The saturation field of a Heisenberg magnet on a graph of seven sites and eight bonds

Site i has spin sᵢ and spin vector Sᵢ (ħ = 1). When −BΣᵢ Sᵢᶻ is added, the fully polarized state is a ground state exactly when B ≥ B*. Enclose B* for
  (a) H = S₁·S₂ + 2S₁·S₃ + 2S₂·S₃ + S₃·S₄ + 2S₄·S₅ + 3S₅·S₆ + 3S₅·S₇ + 2S₆·S₇, with all spins 1/2
  (b) H = 2S₁·S₂ + S₁·S₃ + S₂·S₃ + S₃·S₄ + S₄·S₅ + S₅·S₆ + S₅·S₇ + 2S₆·S₇, with all spins 5/2
  (c) H = 3S₁·S₂ + 3S₁·S₃ + 3S₂·S₃ + S₃·S₄ + S₄·S₅ + 3S₅·S₆ + 3S₅·S₇ + 3S₆·S₇, with all spins 1
  (d) H = S₁·S₂ + S₁·S₃ + S₂·S₃ + S₃·S₄ + S₄·S₅ + S₅·S₆ + S₅·S₇ + S₆·S₇, with all spins 1/2

Bounds are rounded outwards (lower ones down, upper ones up). Percentages come from the rounded numbers as printed.

(a) Put nᵢ = sᵢ − Sᵢᶻ ≥ 0 and let J be the couplings. Counted from the polarized state, the energy is Σ Jnᵢnⱼ + Σ (B − Σⱼ Jsⱼ)nᵢ plus the transverse exchange. With |A|² = A†A, that exchange is the cross part of W/2, where
  W = (1/6)|3S₅⁺ + 6S₆⁺ + 2S₇⁺|² + (1/12)|3S₅⁺ + 8S₇⁺|² + (1/12)|8S₄⁺ + 3S₅⁺|² + (1/24)|3S₃⁺ + 8S₄⁺|² + (1/8)|8S₁⁺ + S₂⁺ + 2S₃⁺|² + (7/72)|9S₂⁺ + 2S₃⁺|² + (341/72)|S₃⁺|².
The rest of W is Σ κᵢSᵢ⁻Sᵢ⁺, and Sᵢ⁻Sᵢ⁺ = nᵢ(2sᵢ + 1 − nᵢ) ≤ 2sᵢnᵢ. Both W and Σ Jnᵢnⱼ are nonnegative and can be dropped. So no number of flips lowers the energy once B ≥ Σⱼ Jsⱼ + κᵢsᵢ at every site:
site | Σⱼ Jsⱼ | κᵢ | field
1 | 3/2 | 8 | 11/2
2 | 3/2 | 1/8 + 63/8 = 8 | 11/2
3 | 5/2 | 3/8 + 1/2 + 7/18 + 341/72 = 6 | 11/2
4 | 3/2 | 16/3 + 8/3 = 8 | 11/2
5 | 4 | 3/2 + 3/4 + 3/4 = 3 | 11/2
6 | 5/2 | 6 | 11/2
7 | 5/2 | 2/3 + 16/3 = 6 | 11/2
So B* ≤ 11/2.

One magnon, made by Σ uᵢSᵢ⁻, lowers the energy if B < Σ Jsᵢsⱼ(uᵢ − uⱼ)²/Σ sᵢuᵢ². With u = (0, 0, 0, −1, 5, −2, −2),
  B* ≥ [(1/4)·1² + (1/2)·6² + (3/2)·7²]/[(1/2)·1² + (1/2)·5² + 2²] = 367/68 ≥ 5.3970.

Hence 5.3970 ≤ B* ≤ 5.5, a gap of 1.9% of the lower bound. Numerically (uncertified) B* ≈ 5.4126, so the upper bound has 85% of the slack.

(b) Now
  W = (1/2)|2S₁⁺ + 2S₂⁺ + S₃⁺|² + (1/6)|3S₃⁺ + 2S₄⁺|² + (1/21)|7S₄⁺ + 3S₅⁺|² + (1/2)|S₅⁺ + 2S₆⁺ + 2S₇⁺|² + (15/14)|S₅⁺|².
It is enough that B reach these fields:
site | Σⱼ Jsⱼ | κᵢ | field
1 | 15/2 | 2 | 25/2
2 | 15/2 | 2 | 25/2
3 | 15/2 | 1/2 + 3/2 = 2 | 25/2
4 | 5 | 2/3 + 7/3 = 3 | 25/2
5 | 15/2 | 3/7 + 1/2 + 15/14 = 2 | 25/2
6 | 15/2 | 2 | 25/2
7 | 15/2 | 2 | 25/2
So B* ≤ 25/2.

With u = (0, 0, 0, 0, 0, 1, −1),
  B* ≥ [(25/2)·1² + (25/2)·2²]/[5·1²] = 25/2 = 12.5. The bounds meet, so B* = 25/2 = 12.5.

(c) Now
  W = (1/4)|4S₁⁺ + 3S₂⁺ + 3S₃⁺|² + (1/28)|7S₂⁺ + 3S₃⁺|² + (1/21)|3S₃⁺ + 7S₄⁺|² + (1/51)|17S₄⁺ + 3S₅⁺|² + (1/4)|3S₅⁺ + 4S₆⁺ + 3S₇⁺|² + (1/28)|3S₅⁺ + 7S₇⁺|² + (30/119)|S₅⁺|².
It is enough that B reach these fields:
site | Σⱼ Jsⱼ | κᵢ | field
1 | 6 | 4 | 10
2 | 6 | 9/4 + 7/4 = 4 | 10
3 | 7 | 9/4 + 9/28 + 3/7 = 3 | 10
4 | 2 | 7/3 + 17/3 = 8 | 10
5 | 7 | 3/17 + 9/4 + 9/28 + 30/119 = 3 | 10
6 | 6 | 4 | 10
7 | 6 | 9/4 + 7/4 = 4 | 10
So B* ≤ 10.

With u = (−3, −3, 7, −2, 7, −3, −3),
  B* ≥ [12·10² + 2·9²]/[4·3² + 2·7² + 2²] = 227/23 ≥ 9.8695.

Hence 9.8695 ≤ B* ≤ 10, a gap of 1.3% of the lower bound. Numerically B* ≈ 9.8730, so the upper bound has 97% of the slack.

(d) Now
  W = (1/10)|5S₁⁺ + 2S₂⁺ + 2S₃⁺|² + (3/70)|7S₂⁺ + 2S₃⁺|² + (1/182)|13S₃⁺ + 14S₄⁺|² + (1/962)|37S₄⁺ + 26S₅⁺|² + (1/10)|2S₅⁺ + 5S₆⁺ + 2S₇⁺|² + (3/70)|2S₅⁺ + 7S₇⁺|² + (117/518)|S₅⁺|².
It is enough that B reach these fields:
site | Σⱼ Jsⱼ | κᵢ | field
1 | 1 | 5/2 | 9/4
2 | 1 | 2/5 + 21/10 = 5/2 | 9/4
3 | 3/2 | 2/5 + 6/35 + 13/14 = 3/2 | 9/4
4 | 1 | 14/13 + 37/26 = 5/2 | 9/4
5 | 3/2 | 26/37 + 2/5 + 6/35 + 117/518 = 3/2 | 9/4
6 | 1 | 5/2 | 9/4
7 | 1 | 2/5 + 21/10 = 5/2 | 9/4
So B* ≤ 9/4.

With u = (−1, −1, 4, −3, 3, −1, −1),
  B* ≥ [(1/2)·5² + (1/4)·7² + (1/4)·6² + (1/2)·4²]/[2·1² + (1/2)·4² + 3²] = 167/76 ≥ 2.1973.

Hence 2.1973 ≤ B* ≤ 2.25, a gap of 2.4% of the lower bound. Numerically B* ≈ 2.2071, so the upper bound has 81% of the slack.